Density-matrix conditions for a C₁₀H₁₀ anion with one triangle in the Hubbard model

The neutral parent is C₁₀H₁₀, with the SMILES [CH2]C([CH2])=CC=CC=C1C=C1. Its 10 carbons, numbered in that order, have one π orbital each, and the 10 bonds are 1–2–3, 4–5–…–10, 2–4 and 8–10. The Hamiltonian is H = −t Σ hᵢⱼ + U Σ nᵢ↑nᵢ↓, where hᵢⱼ = Σσ (c†ᵢσ cⱼσ + h.c.) hops along a bond. Here t = 1 and U = 2, so energies are in units of t.

We bound E₀, the lowest energy of this finite lattice model with 11 π electrons and any spin, by minimizing ⟨H⟩ under conditions that every two-electron density matrix obeys. The dual solutions are verified in interval arithmetic.

Bounds are rounded outwards (lower ones down, upper ones up). Gaps, gains and their percentages come from the printed numbers.

The Hückel levels are −2.237, −1.910, −1.377, −0.578, 0, 0.314, 1, 1.122, 1.698 and 1.969, so 11 free electrons leave an open shell, with one in the orbital at 0.314. The best determinant found gives E₀ ≤ −5.744 and a Lanczos vector of spin 1/2 over 52,920 determinants gives E₀ ≤ −6.323, a correlation energy of 0.579.

Averaged over spin rotations and the four permutations of the atoms that preserve H, the one- and two-electron density matrices have 1331 distinct entries, which fix ⟨H⟩ and are tied by ⟨Σnᵢ⟩ = 11 and ⟨c†c(Σnᵢ − 11)⟩ = 0. Condition D asks for ⟨A†A⟩ ≥ 0 for every combination A of products cc, which gives blocks of 55 singlet and 45 triplet pairs. Alone, it lets all 55 electron pairs take the ground state of two electrons with the one-body terms divided by 10. That energy is at least −0.4155 for a singlet and −0.4148 for a triplet, so E₀ ≥ 55×(−0.4155) = −22.8525. This puts 7.30 electrons in one orbital.

Q does the same for c†c†, and G for c†c less a constant, with 100 charge and 100 spin operators. T1 and T2 ask for ⟨A†A + AA†⟩ ≥ 0 with A made of ccc or of c†cc, in which three-electron terms cancel; T2 has 1000 spin-½ and 450 spin-3/2 operators. Symmetry splits the blocks further.

conditions | largest block | seconds | E₀ ≥ | gap/correlation energy
DQ | 38 | 2.7 | −7.607 | 222%
DG | 66 | 5.3 | −6.791 | 81%
DQG | 66 | 6.1 | −6.546 | 39%
DQG + T1 | 184 | 22 | −6.452 | 22%
DQG + T2 terms within a bond | 66 | 6.5 | −6.546 | 39%
DQG + T2 terms on any two atoms | 182 | 10 | −6.507 | 32%
DQG + T1 + T2 | 560 | 270 | −6.367 | 7.6%
DQG at Sᶻ = ½, without the spin average | 131 | 74 | −6.496 | 30%

The optima found violate the missing conditions by these lowest eigenvalues, for A with a unit vector of coefficients over distinct products of spin orbitals.

optimum | Q (singlet, triplet) | G (charge, spin) | T1 (spin ½, 3/2) | T2 (spin ½, 3/2)
D | −4.4, −4.4 | −23, −33 | −4.5, −4.5 | −33, −33
DQ | imposed | −0.24, −0.27 | −0.082, −0.036 | −0.35, −0.31
DG | −0.12, −0.014 | imposed | −0.12, −0.017 | −0.14, −0.035
DQG | imposed | imposed | −0.037, −0.022 | −0.042, −0.032
DQG + T1 | imposed | imposed | imposed | −0.016, −0.023

A most violated T2 operator at the DQG optimum has 1%, 62% and 37% of its weight on one, two and three atoms. Of the 0.179 that T1 and T2 gain together, T1 alone brings 53% and T2 within bonds 0%. Taking one block out of DQG lowers its unrounded bound by 0.210 for G's spin block, 0.188 for Q's singlets, 0.068 for D's singlets, 0.044 for G's charge block, 0.021 for Q's triplets and 0.003 for D's triplets. Some of the uncertified optimal moments compare with the symmetry-averaged trial state's as follows.

moment | DQ | DQG | all five | trial state
⟨n₁⟩ | 1.204 | 1.202 | 1.174 | 1.093
⟨n₂⟩ | 1.101 | 1.099 | 1.095 | 1.075
⟨n₄⟩ | 1.157 | 1.190 | 1.226 | 1.299
⟨n₅⟩ | 1.109 | 1.115 | 1.124 | 1.138
⟨n₆⟩ | 1.147 | 1.162 | 1.187 | 1.233
⟨n₁↑n₁↓⟩ | 0.217 | 0.239 | 0.227 | 0.161
⟨n₂↑n₂↓⟩ | 0.161 | 0.233 | 0.245 | 0.237
⟨n₄↑n₄↓⟩ | 0.188 | 0.266 | 0.310 | 0.375
⟨n₅↑n₅↓⟩ | 0.167 | 0.233 | 0.252 | 0.267
⟨n₆↑n₆↓⟩ | 0.181 | 0.250 | 0.285 | 0.324
⟨h₁₂⟩ | 1.163 | 1.129 | 1.117 | 1.098
⟨h₂₄⟩ | 0.822 | 0.903 | 0.946 | 0.985
⟨h₄₅⟩ | 1.260 | 1.216 | 1.197 | 1.167
⟨h₅₆⟩ | 1.177 | 1.195 | 1.244 | 1.298
⟨h₆₇⟩ | 1.017 | 1.034 | 0.991 | 0.931
⟨S₁·S₂⟩ | −0.464 | −0.227 | −0.199 | −0.200
⟨S₂·S₄⟩ | −0.226 | −0.128 | −0.122 | −0.120
⟨S₄·S₅⟩ | −0.508 | −0.239 | −0.205 | −0.174
⟨S₅·S₆⟩ | −0.452 | −0.236 | −0.230 | −0.235
natural occupation 5 | 1.441 | 1.442 | 1.606 | 1.861
natural occupation 6 | 1.440 | 1.378 | 1.252 | 1.000
natural occupation 7 | 0.186 | 0.189 | 0.130 | 0.114

As U varies, the first three rungs give these lower bounds.

U | best determinant | trial spin | E₀ ≤ | DQ | DG | DQG | last gap/correlation energy
−4 | −25.485 | 1/2 | −26.854 | −148.964 | −28.164 | −27.947 | 80%
1 | −8.750 | 1/2 | −8.895 | −9.379 | −9.024 | −8.948 | 37%
2 | −5.744 | 1/2 | −6.323 | −7.607 | −6.791 | −6.546 | 39%
4 | −1.360 | 1/2 | −2.359 | −4.880 | −3.559 | −3.041 | 68%
8 | 4.253 | 3/2 | 3.446 | −0.290 | 0.746 | 2.157 | 160%
16 | 13.119 | 3/2 | 12.562 | 8.118 | 6.741 | 10.868 | 304%